The best order of 6 unequal line charges in a linear harmonic trap

6 classical particles move on the x axis: 3 of kind A (charge q = 1, trap energy 0.5x²), 1 of kind B (charge q = 3, trap energy 1.5x²), 1 of kind C (charge q = 4, trap energy 2x²) and 1 of kind D (charge q = 6, trap energy 3x²). A pair at distance r adds −qq′ ln r. Find the order in the ground state, and enclose its energy E₀.

Bounds, including the cost of other orders, are rounded outwards (lower ones down, upper ones up), and the closest rival's energy down and its slack up. Percentages come from the printed bounds.

Clusters first. Write each trap energy as kx²/2. The k total 16, so Lagrange's identity bounds the trap energy below by Σ_pairs kk′r²/32, and each pair can be minimized alone.
pair | number | energy | best r | minimum
AA | 3 | (1/32)r² − ln r | 4 | −0.8863
AB | 3 | (3/32)r² − 3 ln r | 4 | −2.6589
AC | 3 | (1/8)r² − 4 ln r | 4 | −3.5452
AD | 3 | (3/16)r² − 6 ln r | 4 | −5.3178
BC | 1 | (3/8)r² − 12 ln r | 4 | −10.6355
BD | 1 | (9/16)r² − 18 ln r | 4 | −15.9533
CD | 1 | (3/4)r² − 24 ln r | 4 | −21.2711
So E₀ ≥ −85.09. The sum of a triple's three such pair energies has the minimum (certified as below) AAA −2.312 (×1), ABA −5.649 (×3), ACA −7.375 (×3), ADA −10.865 (×3), ACB −15.381 (×3), ADB −22.256 (×3), ADC −28.050 (×3), BDC −42.429 (×1). Each pair lies in 4 triples, and dividing the total by 4 gives E₀ ≥ −78.37. The 15 clusters of 4, divided by 6, give −72.90. The 6 clusters of 5, divided by 4, give −68.81.

In a fixed order each pair energy is convex in x′ − x, so it lies above its tangent at trial positions, a constant force qq′/r. The particles then decouple. With G the net force on one from the others, minimizing kx²/2 − Gx gives E ≥ E_trial − Σ (kx − G)²/(2k) for that whole order. Take AACDBA at −4.47, −3.57, −2.04, 0.51, 2.92, 4.41. For each later particle, a row gives the distance, the pair energy and the force on that particle.
A₁ | 0.9, 0.105361, 1.11111 | 2.43, −3.551565, 1.64609 | 4.98, −9.632579, 1.20482 | 7.39, −6.000383, 0.40595 | 8.88, −2.183802, 0.11261
A₂ | 1.53, −1.701071, 2.61438 | 4.08, −8.436582, 1.47059 | 6.49, −5.610788, 0.46225 | 7.98, −2.076938, 0.12531
C₃ | 2.55, −22.466241, 9.41176 | 4.96, −19.216869, 2.41935 | 6.45, −7.456321, 0.62016
D₄ | 2.41, −15.833281, 7.46888 | 3.9, −8.165859, 1.53846
B₅ | 1.49, −1.196328, 2.01342
particle | G | kx | slack
A₁ | −4.48058 | −4.47 | 5.60×10⁻⁵
A₂ | −3.56142 | −3.57 | 3.68×10⁻⁵
C₃ | −8.1908 | −8.16 | 0.000119
D₄ | 3.07983 | 3.06 | 3.28×10⁻⁵
B₅ | 8.74301 | 8.76 | 4.81×10⁻⁵
A₆ | 4.40996 | 4.41 | 8.00×10⁻¹⁰
The rows' pair energies sum to −21.262968 − 17.825379 − 49.139431 − 23.99914 − 1.196328, and the trap adds 47.980050. The minimum for AACDBA is therefore in [−65.44349, −65.44319].

trial for AACDBA | lower | upper | gap/(Σ_pairs qq′)
equal spacing 1.8 from −4.9, matched to the equilibrium | −78 | −59 | 20%
equilibrium rounded to 0.1 | −65.489 | −65.425 | 0.067%
equilibrium rounded to 0.01 | −65.44349 | −65.44319 | 0.00031%
equilibrium rounded to 0.001 | −65.443300 | −65.443288 | 1.3×10⁻⁵%
Here Σ_pairs qq′ = 96. Measured from the final upper bound, the cluster bounds leave 20%, 13%, 7.8% and 3.5%.

The closest rival, AABDCA, taken at −4.5, −3.61, −2.31, 0.02, 2.63, 4.37, has the unbalanced forces 0.005, 0.007, 0.004, 0.011, 0.008, −0.005, so it can't go below its energy less its slack, −65.3733 − 0.0001 = −65.3734. Certifying all 60 orders (up to reflection) at their equilibria, in interval arithmetic, took 0.05 s. The table has the lowest 14 and the highest two.
rank | order | spacings | E, at least
1 | AACDBA | 0.90, 1.53, 2.55, 2.41, 1.49 | −65.443292
2 | AABDCA | 0.89, 1.30, 2.33, 2.61, 1.74 | −65.3733
3 | AADCBA | 0.93, 1.94, 2.53, 1.98, 1.47 | −65.290
4 | ABADCA | 1.47, 1.25, 1.75, 2.61, 1.74 | −65.286
5 | ABDACA | 1.49, 2.40, 1.75, 1.44, 1.72 | −65.277
6 | AACDAB | 0.90, 1.53, 2.55, 1.80, 1.33 | −65.211
7 | AAADCB | 0.88, 0.79, 1.82, 2.53, 2.10 | −65.169
8 | AADBCA | 0.93, 1.94, 2.29, 1.95, 1.72 | −65.151
9 | AAACDB | 0.86, 0.77, 1.42, 2.52, 2.53 | −65.102
10 | AACADB | 0.90, 1.51, 1.40, 1.74, 2.52 | −65.059
11 | ACADAB | 1.72, 1.44, 1.75, 1.80, 1.33 | −65.043
12 | AADCAB | 0.93, 1.94, 2.52, 1.41, 1.29 | −65.026
13 | AABDAC | 0.89, 1.30, 2.32, 1.78, 1.51 | −64.991
14 | ACDAAB | 1.74, 2.60, 1.72, 0.72, 1.26 | −64.984
59 | CAAABD | 1.39, 0.65, 0.63, 1.08, 2.31 | −63.24
60 | CBAAAD | 1.97, 1.08, 0.63, 0.65, 1.72 | −63.23
The first equilibrium's energy is at most −65.443291. So −65.443292 ≤ E₀ ≤ −65.443291, and the ground state is AACDBA. Any inequivalent order costs at least 0.069 more, about 0.072% of Σ_pairs qq′.